When does the tail 1/r⁶ + 1/r⁹ outside a hard core first bind in the s wave? Pointwise and averaged bounds

Take H = −∇² − g v(r) (ħ = 1, mass ½) in the continuum in three dimensions, with v(r) = 1/r⁶ + 1/r⁹ outside a hard core at r = 1, where the wavefunction vanishes. Bound states with ℓ = 0 appear at g = g₁, g₂, …. Write the radial function at zero energy as f/r, and bound g₁ by iterating from f₀ = 1. Compare the start 1 − 1/r, and the case of ℓ = 1.

Bounds are rounded outwards (lower ones down, upper ones up), and Temple's parameter ρ is rounded down. Errors and gaps come from the printed numbers.

Let h = Gf be the bounded solution of −h″ = v f with h(1) = 0. G has a positive kernel and eigenvalues 1/gⱼ, so g₁ lies between the extremes of f/Gf for any positive f (Collatz–Wielandt). Put fₙ₊₁ = Gfₙ.

v f₀ = 1/r⁶ + 1/r⁹
f₁ = 19/280 − 1/(20r⁴) − 1/(56r⁷)
f₀/f₁ has its minimum 1/(19/280) = 280/19 ≈ 14.737 at r = ∞, and diverges at r = 1. Indeed f₀ − (280/19)f₁ = z⁴(14 + 5z³)/19 ≥ 0, with z = 1/r.
v f₁ = 19/(280r⁶) + 19/(280r⁹) − 1/(20r¹⁰) − 19/(280r¹³) − 1/(56r¹⁶)
f₂ = 25699/7761600 − 19/(5600r⁴) − 19/(15680r⁷) + 1/(1440r⁸) + 19/(36960r¹¹) + 1/(11760r¹⁴)
f₁/f₂ has its minimum (19/280)/(25699/7761600) = 526680/25699 ≈ 20.494 at r = ∞, and has its maximum, from the slopes, (13/40)/(139/14400) = 4680/139 ≈ 33.669 at r = 1. Indeed f₁ − (526680/25699)f₂ = z⁴(1 − z)(14056 + 14056z + 14056z² + 19076z³ + 8835z⁴ + 8835z⁵ + 8835z⁶ + 1254z⁷ + 1254z⁸ + 1254z⁹)/719572 ≥ 0, with z = 1/r. Then f₃ and f₄ are found in the same way, but not written out.

G is symmetric, so aᵢ₊ⱼ = ∫₁^∞ v fᵢ fⱼ dr depends only on i + j, and each aₖ/aₖ₊₁ is a Rayleigh quotient above g₁.
a₀ = 1/5 + 1/8 = 13/40 = 0.325
a₁ = 19/1400 + 19/2240 − 1/180 − 19/3360 − 1/840 = 139/14400 ≈ 0.009652778, a₀/a₁ = 4680/139 ≈ 33.66906
a₂ = 624361/1564992000 ≈ 0.0003989548, a₁/a₂ = 15106520/624361 ≈ 24.19517
a₃ ≈ 0.000017185923, a₂/a₃ ≈ 23.21404
a₄ ≈ 7.4612189×10⁻⁷, a₃/a₄ ≈ 23.03367

Temple's inequality needs a number ρ ≤ g₂. Here Tr G = ∫₁^∞ r v (1 − 1/r) dr = 19/280 ≈ 0.067857, so g₁ ≤ a₁/a₂ ≤ 24.2 gives g₂ ≥ 1/(19/280 − 1/24.2) ≥ 37.6. With ρ = 37.6, g₁ ≥ (ρaₖ₊₁ − aₖ)/(ρaₖ₊₂ − aₖ₊₁) if the numerator is positive, and k = 0 gives about 0.0379444/0.00534792. The row for fₙ gives the extremes of fₙ₋₁/fₙ, and then Temple's lower and Rayleigh's upper bound from the unrounded moments up to a₂ₙ, each pair with its relative gap.

iterate | least ratio | greatest | gap/g₁ | Temple | Rayleigh | gap/g₁
f₁ | 14.7 | none | open | 7.0 | 24.2 | 75%
f₂ | 20.4 | 33.7 | 58% | 22.74 | 23.034 | 1.3%
f₃ | 22.32 | 24.2 | 8.2% | 22.974 | 22.9875 | 0.059%
f₄ | 22.82 | 23.22 | 1.7% | 22.98455 | 22.98522 | 0.0029%

A validated node count gives 22.985089 < g₁ < 22.985090, and g₂ ≈ 101.7. Measured from the middle of that interval, the last step divided the least ratio's error by 4.0 and Rayleigh's by 18. Knowing g₂ ≥ 101 would raise Temple's bound at f₂ to 22.9803, and cut its error from 1.1% to 0.021%.

Starting instead from f₀ = 1 − 1/r:
v f₀ = 1/r⁶ − 1/r⁷ + 1/r⁹ − 1/r¹⁰
f₁ = 13/630 − 1/(20r⁴) + 1/(30r⁵) − 1/(56r⁷) + 1/(72r⁸)
f₀/f₁ has an interior minimum just above 20.1 at r ≈ 1.1, and has its maximum 1/(13/630) = 630/13 ≈ 48.462 at r = ∞.
v f₁ = 13/(630r⁶) + 13/(630r⁹) − 1/(20r¹⁰) + 1/(30r¹¹) − 19/(280r¹³) + 17/(360r¹⁴) − 1/(56r¹⁶) + 1/(72r¹⁷)
f₂ = 507103/605404800 − 13/(12600r⁴) − 13/(35280r⁷) + 1/(1440r⁸) − 1/(2700r⁹) + 19/(36960r¹¹) − 17/(56160r¹²) + 1/(11760r¹⁴) − 1/(17280r¹⁵)
f₁/f₂ has its minimum, from the slopes, (17/360)/(89/41600) = 17680/801 ≈ 22.072 at r = 1, and has its maximum (13/630)/(507103/605404800) = 12492480/507103 ≈ 24.635 at r = ∞.
a₀ = 1/5 − 1/3 + 1/7 + 1/8 − 2/9 + 1/10 = 31/2520 ≈ 0.01230159
a₁ = 576757/1102701600 ≈ 0.0005230400, a₀/a₁ = 13564980/576757 ≈ 23.51940
a₂ ≈ 0.0000226562955, a₁/a₂ ≈ 23.08586
So a₁/a₂ gives g₁ ≤ 23.09, an error of 0.46% instead of 5.3%, and f₁/f₂ lies between 22.07 and 24.7, a gap of 11% instead of 58%.

For ℓ = 1, the radial function is f/r², −h″ + 2h′/r = v f with h(1) = 0, and aᵢ₊ⱼ = ∫₁^∞ v fᵢ fⱼ dr/r². From f₀ = 1:
v f₀ = 1/r⁶ + 1/r⁹
f₁ = 1/20 − 1/(28r⁴) − 1/(70r⁷)
f₀/f₁ has its minimum 1/(1/20) = 20 at r = ∞, and diverges at r = 1. Indeed f₀ − 20f₁ = z⁴(5 + 2z³)/7 ≥ 0, with z = 1/r.
v f₁ = 1/(20r⁶) + 1/(20r⁹) − 1/(28r¹⁰) − 1/(20r¹³) − 1/(70r¹⁶)
f₂ = 12531/7330400 − 1/(560r⁴) − 1/(1400r⁷) + 1/(2464r⁸) + 1/(3080r¹¹) + 1/(16660r¹⁴)
f₁/f₂ has its minimum (1/20)/(12531/7330400) = 366520/12531 ≈ 29.249 at r = ∞, and has its maximum, from the slopes, (17/70)/(587/130900) = 31790/587 ≈ 54.157 at r = 1. Indeed f₁ − (366520/12531)f₂ = z⁴(1 − z)(5795 + 5795z + 5795z² + 8113z³ + 3948z⁴ + 3948z⁵ + 3948z⁶ + 616z⁷ + 616z⁸ + 616z⁹)/350868 ≥ 0, with z = 1/r.
a₀ = 1/7 + 1/10 = 17/70 ≈ 0.2428571
a₁ = 1/140 + 1/200 − 1/308 − 1/280 − 1/1190 = 587/130900 ≈ 0.004484339, a₀/a₁ = 31790/587 ≈ 54.15673
a₂ = 92893/769692000 ≈ 0.0001206885, a₁/a₂ = 3451560/92893 ≈ 37.15630
a₃ ≈ 3.432581×10⁻⁶, a₂/a₃ ≈ 35.15970
a₄ ≈ 9.882922×10⁻⁸, a₃/a₄ ≈ 34.73245
Tr G² = 421/458150 ≈ 0.00091891 and g₁ ≤ a₁/a₂ ≤ 37.16 allow ρ = 71.6. Temple's quotient at f₂ is about 0.000125084/(3.64359×10⁻⁶), so the moments give 34.32 ≤ g₁ ≤ 34.74, while f₁/f₂ lies between 29.2 and 54.2. These gaps are 1.2% and 72% of the node count's g₁ ≈ 34.59.